Lowest level of a decomino with attractive, hard and free walls

A · · · ·
B C D E ·
F G H I J

In the union of these 10 unit squares, a particle has the energy ∫|∇ψ|² + ∮αψ², so that ∂ψ/∂n + αψ = 0 on the boundary. Here α = 0 (free, or Neumann) along the right of A and the top of J; α = ∞ (hard, ψ = 0) along the left of ABF, the top of A and the right of J; and α = −2 on every other wall. Bound the lowest eigenvalue λ, in the continuum, and decide its sign. Also bound s = ∫ψ² over the walls with α = −2, for the normalized ground state.

Bounds are rounded outwards (lower ones down, upper ones up). Gaps and the bounds on s come from the printed numbers.

Along a straight run of squares, the energy per unit probability is at least the lowest level of an interval with the same length and end coefficients.

direction | runs | length | α at the ends | level ≥
along x | A | 1 | 0, ∞ | 2.467
along x | BCDE | 4 | −2, ∞ | −4.000
along x | FGHIJ | 5 | ∞, ∞ | 0.394
along y | ABF | 3 | −2, ∞ | −4.000
along y | CG, DH, EI | 2 | −2, −2 | −4.266
along y | J | 1 | −2, 0 | −4.266

No square's two runs are cheaper than C's, so slicing gives λ ≥ −8.266.

From above, try a piecewise bilinear ψ with these corner values:

 0  0  ·  ·  ·  ·
 0  0  0  2 18  ·
 0  0  0  0  1  0
 0  0  0  0  0  0

Summed over A to J, ∫|∇ψ|² = (0 + 0 + 0 + 16 + 1200 + 0 + 0 + 0 + 4 + 4)/6 = 204 and ∫ψ² = (0 + 0 + 0 + 16 + 1536 + 0 + 0 + 0 + 4 + 4)/36 = 130/3. The integral of ψ² is 237 where α = −2. So λ ≤ −81/13 ≤ −6.230.

Hersch's method gives each shared edge its own number p, and adds p∫ψ² over that edge to the energy on one side and −p∫ψ² on the other, which changes nothing in total. Each square then separates into intervals with these Robin coefficients at their ends (α at walls), and λ is at least the lowest square's level. The table gives each interval's two coefficients and its ground state, with rounded constants and coordinates measured within the square, and adds up the exact levels, each rounded down.

square | x ends: ground state | y ends: ground state | level ≥
A | (∞, 0): sin(πx/2) | (−3.2, ∞): sinh(3.19(1−y)) | 2.467 − 10.171 = −7.704
B | (∞, −3.3): sinh(3.29x) | (1.7, 3.2): sin(1.81(1−y) + 0.51) | −10.830 + 3.276 = −7.554
C | (3.3, −1.9): sinh(1.88x + 0.65) | (1.3, −2): cosh(2.02y + 0.77) | −3.518 − 4.062 = −7.580
D | (1.9, −1.9): exp(1.9x) | (1.6, −2): cosh(2.01y + 1.1) | −3.610 − 4.033 = −7.643
E | (1.9, −2): cosh(2.00x + 1.8) | (3.2, −2): sinh(1.98y + 0.72) | −4.008 − 3.930 = −7.938
F | (∞, −1.7): sinh(1.55x) | (−2, −1.7): cosh(2.29(1−y) − 0.95) | −2.418 − 5.262 = −7.680
G | (1.7, −1.7): exp(1.7x) | (−2, −1.3): cosh(2.20(1−y) − 0.68) | −2.890 − 4.842 = −7.732
H | (1.7, −1.6): sinh(1.60x + 1.7) | (−2, −1.6): cosh(2.27(1−y) − 0.88) | −2.547 − 5.136 = −7.683
I | (1.6, 2): cos(1.65x − 0.77) | (−2, −3.2): cosh(3.24y − 0.72) | 2.724 − 10.508 = −7.784
J | (−2, ∞): sinh(1.92(1−x)) | (−2, 0): cosh(2.07(1−y)) | −3.668 − 4.266 = −7.934

Hence λ ≥ −7.938, set by E. Subdividing tightens this. Each row below uses the optimal p on its grid for the lower bound, and Rayleigh–Ritz with piecewise biquadratic functions for the upper one. The best trial state's kinetic energy is 8.34. Graded parts grow as 1:3:5:… from both ends.

parts per side | numbers p | functions | lower | upper | gap/kinetic energy | time
1 | 12 | 45 | −7.930 | −7.738 | 2.3% | 8 ms
2 equal | 64 | 171 | −7.911 | −7.869 | 0.50% | 20 ms
4 graded | 288 | 663 | −7.896 | −7.885 | 0.13% | 40 ms
8 graded | 1216 | 2607 | −7.8910 | −7.8886 | 0.029% | 0.1 s
16 graded | 4992 | 10335 | −7.88954 | −7.88896 | 0.0070% | 0.5 s

The attraction pulls λ below zero, which the bilinear trial state is the first to prove.

If α = −2 is changed to β, the old ground state shows that the new level is at most −7.88896 + (β + 2)s.

β | lower | upper | hence
−3 | −17.968 | −17.966 | s ≤ 10.1
−2.2 | −9.5913 | −9.5903 | s ≤ 8.52
−1.8 | −6.3466 | −6.3454 | s ≥ 7.71
−1 | −1.8472 | −1.8459 | s ≥ 6.04

The best biquadratic trial state has s = 8.11, with 51.3% along the top of CDE, 48.7% along the right of E and <0.1% along the bottom of FGHIJ.